Weighted clusters for the spin-1 bilinear-biquadratic model on the body-centred cubic lattice, b = 1.5

Spins 1 sit on the infinite body-centred cubic lattice. Its 3D cell has one site (A), and A(1,0,0) is A shifted by (1,0,0) cells. Each cell's four bonds are equivalent, with J = 1: A–A(1,0,0), A–A(0,1,0), A–A(0,0,1), A–A(1,1,1).
H = Σ J [Sᵢ·Sⱼ + b (Sᵢ·Sⱼ)²] counts each bond once, with b = 1.5 and ħ = 1. Bound the ground-state energy per site, e.

Bounds are rounded outwards (lower ones down, upper ones up), and a tiny safety margin can shift even round values. Gaps and percentages come from the printed numbers.

Let c be the mean of ⟨S·S⟩ over the bonds and q that of ⟨(S·S)²⟩ over the bonds. Then e = 4c + 6q. One bond has S·S = −2, −1, 1 at total spin 0, 1, 2, with levels 4, 0.5, 2.5. Term by term, e ≥ 4 × 0.5 = 2.0000.

Any state bounds e from above. These repeat a unit along the given cell vectors, perhaps with commuting or disjoint gates on top, so that interval arithmetic can evaluate them on the infinite lattice.
optimized unit | repeated by | e ≤
two unentangled spins | (1,1,0) (1,0,1) (0,1,1) | 6 + 10⁻⁶
one 9-site cluster | (2,−1,0) (1,2,1) (1,0,2) | 5.8146
one 9-site cluster joined by three 3-site gates | (2,−1,0) (1,2,1) (1,0,2) | 5.7343

For Anderson's cluster bound, spread one cell's total couplings, 4 for c and 6 for q, over the matching terms in a cluster, to make an operator W. Averaged over its symmetry copies, ⟨W⟩ = e in the ground state, so e ≥ λ for its lowest eigenvalue λ. The weights can be tuned, and other terms added with weights that cancel over equivalent places, since neither changes that average. These are six of 31 clusters tried with tuned weights, each the best trade-off of bound and simplicity in its size range, except III, picked as a weaker contrast:
I, a square: A, A(1,0,0), A(1,1,0), A(0,1,0)
II, a square with one of its 20 neighbours: A, A(1,0,0), A(1,1,0), A(0,0,−1), A(0,1,0)
III, A with four of its eight neighbours: A, A(−1,0,0), A(0,−1,0), A(0,0,−1), A(1,1,1)
IV, A with six of its eight neighbours: A, A(0,−1,0), A(0,0,−1), A(1,1,1), A(0,1,0), A(0,0,1), A(−1,−1,−1)
V, A with seven of its eight neighbours: A, A(−1,0,0), A(0,−1,0), A(0,0,−1), A(1,1,1), A(0,1,0), A(0,0,1), A(−1,−1,−1)
VI, A with its eight neighbours: A, A(1,0,0), A(−1,0,0), A(0,1,0), A(0,−1,0), A(0,0,1), A(0,0,−1), A(1,1,1), A(−1,−1,−1)

The table has certified lower bounds on e, with the number of free weights in brackets. The gap is from a row's best bound to the best trial state's energy, relative to 2.2657, that state's depth below the infinite-temperature energy 8.
cluster | sites | bonds | equal weights | tuned weights | added pair terms | added four-site terms | gap | seconds
I | 4 | 4 | 4.1193 | none free | none free | none free | 71% | <0.1
II | 5 | 6 | 4.1863 | 4.1863 (2) | 4.2922 (4) | none free | 64% | 0.2
III | 5 | 4 | 3.9999 | none free | none free | none free | 77% | <0.1
IV | 7 | 6 | 4.6666 | none free | none free | none free | 47% | <0.1
V | 8 | 7 | 4.8810 | 4.8810 (4) | 4.8810 (10) | 4.8810 (36) | 38% | 0.7
VI | 9 | 8 | 4.9999 | none free | none free | not run | 32% | 0.3
The 4 sites of I beat the 5 of III by 0.1194.

Number the sites of VI from 1 to 9. Equal weights put 0.5 for c on 1–2, 1–3, 1–4, 1–5, 1–6, 1–7, 1–8, 1–9; 0.75 for q on 1–2, 1–3, 1–4, 1–5, 1–6, 1–7, 1–8, 1–9. For total Sᶻ = 0, 1, 2, 3, 4, W's lowest levels are 5.0000, 5.0539, 5.0539, 5.1502, 5.1502, and no other sector goes below the least of them. Interval Cholesky factorization proves W ≥ 4.9999, so e ≥ 4.9999.

So 4.9999 ≤ e ≤ 5.7343, which is 0.2657 to 1.0001 below the unentangled state's 6. Diagonalizing 12 sites with periods (2,3,1) (1,0,2) (1,−1,−1) gives an uncertified 5.8852, which the upper bound rules out for the infinite lattice.
uncertified mean | optimum of cluster VI | best trial state | difference × coefficient in e
c | −0.2500 | −0.1196 | 0.5216
q | 1.0000 | 1.0354 | 0.2124
The last column adds up to 0.7340, which differs from cluster VI's gap of 0.7344 owing to rounding.

Retuning cluster V, without added terms, at other values of b gives these bounds, beside its uncertified means:
b | e ≥ | c | q
0 | −4.5715 | −1.14 | 2.15
0.5 | −0.3745 | −1.11 | 2.03
1 | 2.8571 | −0.42 | 1.13
2 | 6.8929 | −0.29 | 1.00
2.5 | 8.9001 | −0.28 | 1.00
3.5 | 12.9083 | −0.28 | 1.00
Used as a trial state at another b, the original ground state has energy e + (4q)(b − 1.5), which can't be below that row's bound. Since e ≤ 5.7343, b = 1 gives q ≤ (2.8571 − 5.7343)/(−2) ≤ 1.439.